Moment hierarchy for the compass model on the triangular lattice

Spins 1/2 with Pauli matrices σ = (X, Y, Z) sit on the infinite triangular lattice. Its 2D cell has one site (A), and A(1,0) is A shifted by (1,0) cells. Each cell's three bonds are equivalent, with K = 1: x-bond A–A(1,0); y-bond A–A(0,1); z-bond A–A(1,−1).
H = Σ K σᵞᵢσᵞⱼ counts each bond once. Here γ is the bond's own axis. Bound the ground-state energy per site, e.

Bounds are rounded outwards (lower ones down, upper ones up). Gaps and percentages come from the printed numbers.

Let k be the mean of ⟨σᵞσᵞ⟩ over the bonds. Then e = 3k. A symmetry that permutes the bonds' axes permutes X, Y and Z with them, by a rotation that includes time reversal if the permutation is odd. Squares give a first bound. Products are symmetrized, so that anticommuting strings cancel, and a string outside H is bounded by ±1.
Call A site 0 and A(1,0), A(−1,0), A(0,1), A(0,−1), A(1,−1), A(−1,1) sites 1 to 6, with T₁ = X₀X₁+X₀X₂+Y₀Y₃+Y₀Y₄+Z₀Z₅+Z₀Z₆. For V = 3.5 + T₁,
  0 ≤ V² = 12.25 + 7T₁ + T₁².
On average T₁ = 6k and T₁² ≤ 12, so 42k ≥ −24.25.
Multiplying by 1/14 gives e ≥ −1.7322.

Any state bounds e from above. These repeat a unit along the given cell vectors, perhaps with commuting or disjoint gates on top, so that interval arithmetic can evaluate them on the infinite lattice.
optimized unit | repeated by | e ≤
two unentangled spins | (1,0) (1,−2) | −1 + 10⁻⁶
two spins with 6 commuting gates exp(−iθSᶻSᶻ), one a bond, in local axes | (1,0) (1,−2) | −1.2311
one 16-site cluster | (3,2) (2,−4) | −1.1872
one 16-site cluster joined by three 4-site gates | (3,2) (2,−4) | −1.2458

The matrix ⟨P†Q⟩ over any list of operators is positive semidefinite in every state. A ground state averaged over symmetries keeps its energy, so entries can be equated under translations and 12 point operations, and many vanish or coincide by spin symmetries and time reversal. Optimizing over the remaining entries, or moments, is a semidefinite program, whose dual certificate is verified in interval arithmetic. The list is centred on A, with 1 included, and reach is the sum of an operator's sites' distances from the centre, in bonds. For example, with A, A(1,0), A(0,1), A(1,−1) as sites 0 to 3, the matrix's real part includes
P \ Q | X₀ | X₁ | iY₀Z₃ | iZ₀Y₂
X₀ | 1 | k | −k | k
X₁ | k | 1 | 0 | 0
iY₀Z₃ | −k | 0 | 1 | 0
iZ₀Y₂ | k | 0 | 0 | 1

rung | operators added (how many) | moments | e ≥ | relative gap to −1.2458 | seconds
1 | X, Y, Z to reach 1 (21); H's own bond strings to reach 1 (6) | 4 | −1.7321 | 39% | <0.1
2 | X, Y, Z to reach 4 (183); H's own bond strings to reach 7 (132) | 118 | −1.7321 | 39% | 0.3
3 | other Pauli strings on bonds to reach 4 (336) | 305 | −1.4275 | 15% | 0.4
4 | products of spins two steps apart to reach 3 (405) | 1012 | −1.3927 | 12% | 2
5 | three-spin products to reach 2 (405) | 1358 | −1.3812 | 11% | 4
6 | X, Y, Z to reach 8 (651); other Pauli strings on bonds to reach 7 (1056); products of spins two steps apart to reach 5 (1107); three-spin products to reach 3 (1053) | 6036 | −1.3570 | 8.9% | 130
Three-spin products live on connected triples.

Starting from rung 5's −1.3812, each group of operators is either dropped or extended by one shell, and the extensions' gains were used to choose rung 6:
operators | e ≥ if dropped | next reach (how many) | moments | e ≥ if extended
X, Y, Z | −1.4052 | 5 (273) | 1661 | −1.3786
H's own bond strings | −1.3865 | 8 (156) | 1405 | −1.3811
other Pauli strings on bonds | −1.4066 | 5 (576) | 1701 | −1.3782
products of spins two steps apart | −1.4126 | 4 (783) | 2070 | −1.3741
three-spin products | −1.3927 | 3 (1053) | 1942 | −1.3723
Dropping products of spins two steps apart costs most, 0.0314 or 23% of that rung's gap. Of the extensions that were run, that of three-spin products gains most, 0.0089 or 6.6% of that rung's gap.

Rung 6 raises the −1.7322 worked out above to −1.3570, with a separate certificate that isn't printed. So −1.3570 ≤ e ≤ −1.2458, which is 0.2458 to 0.3570 below the unentangled state's −1. Diagonalizing 16 sites with periods (4,−4) (2,2) gives an uncertified −1.3289.